A ladder of bounds on the lowest ¹Σ⁺, ³Σ⁺ and ³Π levels of LiH₃⁴⁺ (line, R = 0.8 bohr)

Two electrons move in the continuum around fixed nuclei: H(1), Li, H(2) and H(3) lie on a line in that order, with spacing R, where R = 0.8. In atomic units Ĥ = h₁ + h₂ + 1/r₁₂, with h = −∇²/2 − 1/r_H(1) − 3/r_Li − 1/r_H(2) − 1/r_H(3). Energies omit the nuclear repulsion, 1/0.8 + 2·3/0.8 + 1/1.6 + 3/1.6 + 1/2.4 ≈ 11.667. The point group is C∞v, of whose rotations about the z axis only multiples of 45° are used to sort the states. In each of the sectors ¹Σ⁺ (totally symmetric), ³Σ⁺ and ³Π (transforming like x), the levels are E₀ ≤ E₁ ≤ …, with each multiplet counted once. Enclose E₀.

Bounds are rounded outwards (lower ones and ρ down, upper ones up). Percentage gaps come from the printed numbers.

The simplest bound unites the centres. With the hydrogen-like g_A = −∇²/2 − 6/r_A, h = (1/6)g_H(1) + (1/2)g_Li + (1/6)g_H(2) + (1/6)g_H(3), so dropping the repulsion and filling each g's shells gives at least −36 for singlets (1s²) and −22.5 for triplets (1s 2s). The states of h below −0.87 are counted by the eigenvalues above 1 of its Birman–Schwinger kernel. Expanding that in 2024 Sturmians, with a bound on the rest, shows that eigenvalue number 31 is at most 0.955, so there are only 30: 10×σ + 6×π + 3×δ + φ. Gaussian orbitals |i⟩ approximate those, and 3×σ + 2×π more allow for correlation. Bounds on their residuals prove h ≥ Σ eᵢ|i⟩⟨i| − 0.87(1 − P), where P projects on all 37. These are the main ones used below, with their radius about the centre of charge, their mean inverse distance from each kind of centre (which shows where they sit) and their e:

orbital | √⟨r²⟩ | ⟨1/r_H(1)⟩ | ⟨1/r_Li⟩ | ⟨1/r_H(2)⟩ | ⟨1/r_H(3)⟩ | e
1σ | 0.607 | 1.23 | 3.04 | 1.30 | 0.65 | −7.611
2σ | 1.12 | 0.93 | 1.08 | 1.58 | 1.16 | −4.239
1π | 1.29 | 0.77 | 1.02 | 0.86 | 0.60 | −3.160
3σ | 1.55 | 1.18 | 1.11 | 0.74 | 0.68 | −3.155
4σ | 1.8 | 0.66 | 0.74 | 0.71 | 0.87 | −2.282
2π | 2.0 | 0.59 | 0.61 | 0.64 | 0.61 | −1.960
5σ | 2.3 | 0.52 | 0.61 | 0.79 | 0.61 | −1.945
3π | 2.8 | 0.45 | 0.52 | 0.47 | 0.38 | −1.598
4π | 3.0 | 0.40 | 0.39 | 0.40 | 0.42 | −1.170

¹Σ⁺ has 13·14/2 (σ⊗σ) + 8·9/2 (π⊗π) + 3·4/2 (δ⊗δ) + 1·2/2 (φ⊗φ) = 134 configurations. ³Σ⁺ has 13·12/2 (σ⊗σ) + 8·7/2 (π⊗π) + 3·2/2 (δ⊗δ) = 109 configurations. ³Π has 13·8 (σ⊗π) + 8·3 (π⊗δ) + 3·1 (δ⊗φ) = 131 configurations. Without repulsion a configuration has its bare energy, the sum of its e. A state with an electron outside P is only known to lie above −7.611 − 0.87 = −8.481, a ceiling on every bound from these orbitals. Bazley's projection restores part of the repulsion: by Cauchy–Schwarz, 1/r₁₂ is at least the operator that is (Q r₁₂ Q)⁻¹ on a set Q of configurations and 0 elsewhere, so that replacement lowers every level.

Alone in Q, a configuration is lifted by 1/⟨r₁₂⟩, which is less than its true ⟨1/r₁₂⟩, while the others stay at their bare energies. The lowest few are:

sector | configuration | bare | ⟨r₁₂⟩ | bare + 1/⟨r₁₂⟩ | ⟨1/r₁₂⟩
¹Σ⁺ | (1σ)² | −7.611 − 7.611 = −15.222 | 0.7078 | −13.81 | 1.91
¹Σ⁺ | 1σ 2σ | −7.611 − 4.239 = −11.850 | 1.150 | −10.98 | 1.16
¹Σ⁺ | 1σ 3σ | −7.611 − 3.155 = −10.766 | 1.430 | −10.07 | 1.03
¹Σ⁺ | 1σ 4σ | −7.611 − 2.282 = −9.893 | 1.792 | −9.33 | 0.728
³Σ⁺ | 1σ 2σ | −7.611 − 4.239 = −11.850 | 1.325 | −11.10 | 0.882
³Σ⁺ | 1σ 3σ | −7.611 − 3.155 = −10.766 | 1.493 | −10.10 | 0.787
³Σ⁺ | 1σ 4σ | −7.611 − 2.282 = −9.893 | 1.811 | −9.34 | 0.654
³Σ⁺ | 1σ 5σ | −7.611 − 1.945 = −9.556 | 2.286 | −9.12 | 0.544
³Π | 1σ 1π | −7.611 − 3.160 = −10.771 | 1.356 | −10.03 | 0.872
³Π | 1σ 2π | −7.611 − 1.960 = −9.571 | 1.967 | −9.06 | 0.598
³Π | 1σ 3π | −7.611 − 1.598 = −9.209 | 2.642 | −8.83 | 0.479
³Π | 1σ 4π | −7.611 − 1.170 = −8.781 | 2.952 | −8.44 | 0.391

With Q made of all configurations of the lowest orbitals (53 s in all), each sector's first two levels are bounded as follows:

orbitals | size of Q in ¹Σ⁺ | E₀ ≥ | E₁ ≥ | size of Q in ³Σ⁺ | E₀ ≥ | E₁ ≥ | size of Q in ³Π | E₀ ≥ | E₁ ≥
1 | 1 | −13.810 | −11.850 | 0 | −11.850 | −10.766 | 0 | −10.771 | −9.571
2 | 3 | −13.792 | −10.963 | 1 | −11.096 | −10.766 | 0 | −10.771 | −9.571
4 | 4 | −13.783 | −10.963 | 1 | −11.096 | −10.766 | 2 | −10.034 | −9.571
5 | 7 | −13.737 | −10.960 | 3 | −11.076 | −10.088 | 3 | −10.027 | −9.571
8 | 13 | −13.727 | −10.941 | 7 | −11.068 | −10.086 | 8 | −10.021 | −9.209
13 | 22 | −13.719 | −10.915 | 13 | −11.054 | −10.080 | 18 | −9.999 | −9.056
18 | 47 | −13.706 | −10.909 | 34 | −11.049 | −10.062 | 36 | −9.998 | −9.054
30 | 83 | −13.698 | −10.902 | 63 | −11.045 | −10.057 | 81 | −9.991 | −9.041
32 | 106 | −13.684 | −10.870 | 84 | −11.032 | −10.047 | 93 | −9.990 | −9.040
37 | 134 | −13.582 | −10.854 | 109 | −11.022 | −10.024 | 131 | −9.961 | −9.023

For a normalized ψ of K symmetrized correlated Gaussians, λ = ⟨Ĥ⟩ is an upper bound and r = (Ĥ − λ)ψ is the residual. If λ < ρ ≤ E₁, then (Ĥ − E₀)(Ĥ − ρ) ≥ 0, which gives Temple's E₀ ≥ λ − ‖r‖²/(ρ − λ). Even with half its kinetic energy, h is certified to stay above −12.8. So with T the electrons' kinetic energy and any s > 0, Ĥ + c ≥ (T + s)/2 for c = 25.6 + s/2. Dividing the product by Ĥ + c discounts the residual's short wavelengths, and gives the weighted bound E₀ ≥ λ − μ(ρ + c)/(ρ − λ) for a certified μ ≥ 2⟨r|(T + s)⁻¹|r⟩. Both norms are rounded up far enough to cover the rounding of λ.

¹Σ⁺ has ρ = −10.854, s = 5 and c = 28.1:

K | λ | ‖r‖² | μ | Temple's bound | weighted bound | seconds
4 | −13.331 | 25.9 | 0.200 | −23.8 | −14.724 | 0.2
8 | −13.408 | 13.9 | 0.0742 | −18.86 | −13.910 | 0.4
16 | −13.437 | 10.3 | 0.0181 | −17.43 | −13.558 | 1.0
32 | −13.4433 | 4.94 | 0.00367 | −15.36 | −13.4678 | 2.0
64 | −13.44459 | 1.97 | 0.000435 | −14.206 | −13.44749 | 5.0
128 | −13.444742 | 0.932 | 4.17×10⁻⁵ | −13.805 | −13.445020 | 13
256 | −13.4447553 | 0.393 | 4.04×10⁻⁶ | −13.597 | −13.4447822 | 49

In the last row ρ − λ = 2.5907553, so the weighted bound subtracts 4.04×10⁻⁶·17.246/2.5907553 ≤ 0.0000269.

³Σ⁺ has ρ = −10.024, s = 5 and c = 28.1:

K | λ | ‖r‖² | μ | Temple's bound | weighted bound | seconds
4 | −10.783 | 19.5 | 0.287 | −36.5 | −17.619 | 0.2
8 | −10.922 | 17.7 | 0.148 | −30.7 | −13.902 | 0.4
16 | −10.980 | 10.6 | 0.0434 | −22.1 | −11.801 | 0.7
32 | −10.996 | 5.12 | 0.00909 | −16.27 | −11.166 | 1.6
64 | −10.9998 | 2.77 | 0.00124 | −13.84 | −11.0228 | 3.4
128 | −11.00032 | 1.01 | 0.000143 | −12.04 | −11.00297 | 13
256 | −11.000370 | 0.360 | 1.96×10⁻⁵ | −11.370 | −11.000733 | 41

In the last row ρ − λ = 0.976370, so the weighted bound subtracts 1.96×10⁻⁵·18.076/0.976370 ≤ 0.000363.

³Π has ρ = −9.023, s = 5 and c = 28.1 (its Gaussians also reach ³Φ, which Bazley's bound puts above −8.481):

K | λ | ‖r‖² | μ | Temple's bound | weighted bound | seconds
4 | −9.842 | 16.3 | 0.145 | −29.8 | −13.220 | 0.3
8 | −9.913 | 10.6 | 0.0529 | −21.9 | −11.047 | 0.7
16 | −9.934 | 5.66 | 0.0130 | −16.15 | −10.207 | 1.5
32 | −9.9404 | 3.27 | 0.00270 | −13.51 | −9.9966 | 3.5
64 | −9.94138 | 1.38 | 0.000469 | −11.45 | −9.95113 | 6.9
128 | −9.94153 | 0.716 | 0.000118 | −10.722 | −9.94399 | 22
256 | −9.941568 | 0.445 | 2.51×10⁻⁵ | −10.427 | −9.942090 | 73

In the last row ρ − λ = 0.918568, so the weighted bound subtracts 2.51×10⁻⁵·19.077/0.918568 ≤ 0.000522.

Here are the lower bounds together. In brackets is each one's gap to the best upper bound, relative to the ionization energy (the ion's ground energy, from a separate trial function, less this level's upper bound: −7.609 + 13.444 = 5.835 for ¹Σ⁺, −7.609 + 11.000 = 3.391 for ³Σ⁺, −7.609 + 9.941 = 2.332 for ³Π).

method | ¹Σ⁺ | ³Σ⁺ | ³Π
united centres | −36 (387%) | −22.5 (339%) | −22.5 (539%)
bare | −15.222 (30%) | −11.850 (25%) | −10.771 (36%)
Bazley, one configuration | −13.810 (6.3%) | −11.096 (2.8%) | −10.034 (4.0%)
Bazley, 37 orbitals | −13.582 (2.4%) | −11.022 (0.64%) | −9.961 (0.83%)
Temple | −13.597 (2.6%) | −11.370 (11%) | −10.427 (21%)
weighted | −13.4447822 (0.00046%) | −11.000733 (0.011%) | −9.942090 (0.022%)
E₀ ∈ | [−13.4447822, −13.4447553] | [−11.000733, −11.000370] | [−9.942090, −9.941568]

³Σ⁺ − ¹Σ⁺ is in [2.4440223, 2.4444122], and the first row whose bound on ³Σ⁺ proves that order is "bare". ³Π − ¹Σ⁺ is in [3.5026653, 3.5032142], and the first row whose bound on ³Π proves that order is "bare". Adding at least 11.666 for the centres puts ¹Σ⁺ above −1.779, at least 5.443 above separated ground-state Li⁺ + H⁺ + H⁺ + H⁺ (at most −(3 − 5/16)² ≤ −7.222, by a screened 1s² trial function). Adding at least 11.666 for the centres puts ³Σ⁺ above 0.665, at least 5.665 above separated ground-state Li²⁺ + H + H⁺ + H⁺ (−9/2 − 1/2 = −5). The lowest triplet is ³Σ⁺, as the same methods give ³Π ≥ −9.942090, ³Δ ≥ −8.856 and at least −8.481 in every other sector. The last trial functions have these means, which are not bounds (Σ runs over the electrons, and equivalent centres are averaged):

state | kinetic energy | r₁₂ | 1/r₁₂ | Σ1/r_H(1) | Σ1/r_Li | Σ1/r_H(2) | Σ1/r_H(3)
¹Σ⁺ | 7.838 | 0.813 | 1.639 | 2.419 | 5.527 | 2.607 | 1.316
³Σ⁺ | 6.865 | 1.43 | 0.811 | 2.071 | 3.979 | 2.777 | 1.890
³Π | 6.193 | 1.51 | 0.781 | 1.934 | 3.885 | 2.096 | 1.231